Grand potential of free fermions on the bilayer trellis lattice at T = 1/2

The infinite bilayer trellis lattice has sites A, B, C and D in each cell (r₁,r₂). The bonds are A–A(1,0), A–B, A–C, A–C(−1,0), A–C(0,−1), B–B(1,0), B–D, B–D(−1,0), B–D(0,−1), C–C(1,0), C–D, D–D(1,0) and their translates, where a bare letter means cell 0. Spinless fermions hop with the one-particle matrix h, whose elements are −1 on every bond, with site energies 2 on A and 0 on B, C, D measured from the chemical potential. With Boltzmann's constant 1, bound W = 1/4 − T ln 2 − Ω, where Ω is the grand potential per site.

Bounds are rounded outwards (lower ones down, upper ones up), and the gaps between them come from the printed numbers.

Over h's eigenvalues ε, Ω = ⟨ε⟩/2 − T⟨ln 2cosh(ε/2T)⟩. So W is the mean of g(x) = (1/2) ln cosh(√x) over the spectrum of x = h². As a sum of T ln(1 + x/ν²) over Matsubara frequencies ν, g has derivatives of alternating sign. The absolute entries of h map the site weights (4, 2, 3, 2) to (27, 14, 20, 13), at most 7 times as much, so x ≤ 49.

Summing the squares in a row of hᵏ gives the diagonal of h²ᵏ.
At A, h²: 2² + 6×1² = 10; h⁴: 10² + 2×3² + 11×2² + 6×1² = 168; h⁶: 30² + 2×23² + 20² + 18² + 2×12² + 4×6² + 3×4² + 18×3² + 5×2² + 10×1² = 3354; h⁸: 168² + 2×76² + 2×60² + 56² + 2×52² + 3×44² + 2×40² + 2×37² + 36² + 4×22² + 8×12² + 7×8² + 4×6² + 26×4² + 4×2² + 6×1² = 72680.
At B, h²: 6×1² = 6; h⁴: 6² + 12×2² + 8×1² = 92; h⁶: 20² + 2×15² + 3×14² + 4×6² + 5×4² + 22×3² + 4×2² + 6×1² = 1882; h⁸: 92² + 2×60² + 52² + 8×44² + 36² + 2×29² + 4×26² + 2×24² + 9×12² + 14×8² + 6×6² + 20×4² + 2×2² + 6×1² = 43432.
At C, h²: 6×1² = 6; h⁴: 6² + 10×2² + 8×1² = 84; h⁶: 18² + 16² + 2×13² + 2×12² + 4×6² + 4×4² + 18×3² + 4×2² + 10×1² = 1602; h⁸: 84² + 3×52² + 2×48² + 5×44² + 4×22² + 2×21² + 13×12² + 7×8² + 6×6² + 22×4² + 2×2² + 6×1² = 35176.
At D, h²: 6×1² = 6; h⁴: 6² + 11×2² + 8×1² = 88; h⁶: 16² + 2×15² + 3×14² + 5×6² + 3×4² + 22×3² + 5×2² + 6×1² = 1746; h⁸: 88² + 56² + 2×48² + 6×44² + 2×40² + 2×32² + 2×29² + 4×26² + 12×12² + 18×8² + 6×6² + 16×4² + 2×2² + 6×1² = 40104.

For k = 0, 1, …, the moments mₖ = ⟨xᵏ⟩ begin 1, 7, 108, 2146, 47848, 1136072, 28098066, 716359000. The means of (49 − x)xᵏ begin 42, 235, 3146, 57306, 1208480, 27569462.

A Gauss, Radau or Lobatto rule replaces the spectrum by a few weighted nodes with the same moments up to order K, fixing none, one or both ends of x's range as nodes. The others are the roots of a polynomial that is orthogonal under the weight which vanishes at those ends. The rule integrates a Hermite interpolant of g, whose remainder has one sign, so rules with a node at 0 give lower bounds and the others upper bounds.
K = 1: Lobatto gives (6/7) g(0) + (1/7) g(49), so W ≥ 0.450.
   Gauss gives g(7), so W ≤ 0.979.
K = 2: Radau gives (59/108) g(0) + (49/108) g(108/7), so W ≥ 0.733.
   Radau gives 0.9676 g(235/42) + (59/1823) g(49) ≈ 0.8133 + 0.1021, so W ≤ 0.916.
K = 3: Lobatto gives 0.4989 g(0) + 0.4929 g(3146/235) + 0.008189 g(49) ≈ 0 + 0.7311 + 0.0258, so W ≥ 0.756.
   Gauss, from the roots of 59x² − 1390x + 3358, gives 0.7642 g(2.733) + 0.2358 g(20.83) ≈ 0.381 + 0.456, so W ≤ 0.837.
K = 4: Radau, from the roots of 1679x² − 51584x + 281134, gives 0.3606 g(0) + 0.490144 g(7.08293) + 0.14925 g(23.640) ≈ 0 + 0.4836 + 0.3111, so W ≥ 0.794.
   Radau, from the roots of 76907x² − 1667542x + 3569594, gives 0.7311 g(2.408) + 0.2670 g(19.27) + 0.001904 g(49) ≈ 0.330 + 0.494 + 0.006, so W ≤ 0.830.
K = 5: Lobatto, from the roots of x² − 29.053x + 145.09, gives 0.3393 g(0) + 0.4910 g(6.407) + 0.1693 g(22.65) + 0.0004338 g(49) ≈ 0 + 0.453 + 0.344 + 0.001, so W ≥ 0.798.
   Gauss, from the roots of 50689x³ − 1931449x² + 17301644x − 21293610, gives 0.58917 g(1.459) + 0.30568 g(11.40) + 0.10515 g(25.24) ≈ 0.177 + 0.410 + 0.228, so W ≤ 0.815.

Gaps are relative to the last row's midpoint, W ≈ 0.808, and some odd K are skipped.
K | W ≥ | W ≤ | gap/W
6 | 0.8041 | 0.8130 | 1.1%
7 | 0.8050 | 0.8095 | 0.56%
8 | 0.8066 | 0.8091 | 0.31%
10 | 0.80732 | 0.80797 | 0.080%
12 | 0.80749 | 0.80768 | 0.024%
14 | 0.807549 | 0.807602 | 0.0066%
16 | 0.807565 | 0.807582 | 0.0021%
18 | 0.8075697 | 0.8075745 | 0.00059%
20 | 0.8075710 | 0.8075725 | 0.00019%
These rules and 20 exact moments took 0.3 s. The high-temperature series begins 7/4 − 9/2 + 1073/45 − 101677/630 ≈ −140.3, with growing terms. Over a range of T, K = 8 gives:
T | W ≥ | W ≤
2 | 0.383759 | 0.383760
1 | 0.607493 | 0.607534
1/2 | 0.8066 | 0.8091
1/4 | 0.933 | 0.950
1/8 | 0.999 | 1.033

The derivatives of ½√x tanh(√x/2T) and of √x alternate too. At K = 20, the first gives the energy −0.799751 ≤ ⟨H − μN⟩ ≤ −0.799734 per site, hence for the entropy s = (⟨H − μN⟩ − Ω)/T, 0.208787 ≤ s ≤ 0.208825. The second gives −0.853 ≤ Ω ≤ −0.840 at T = 0.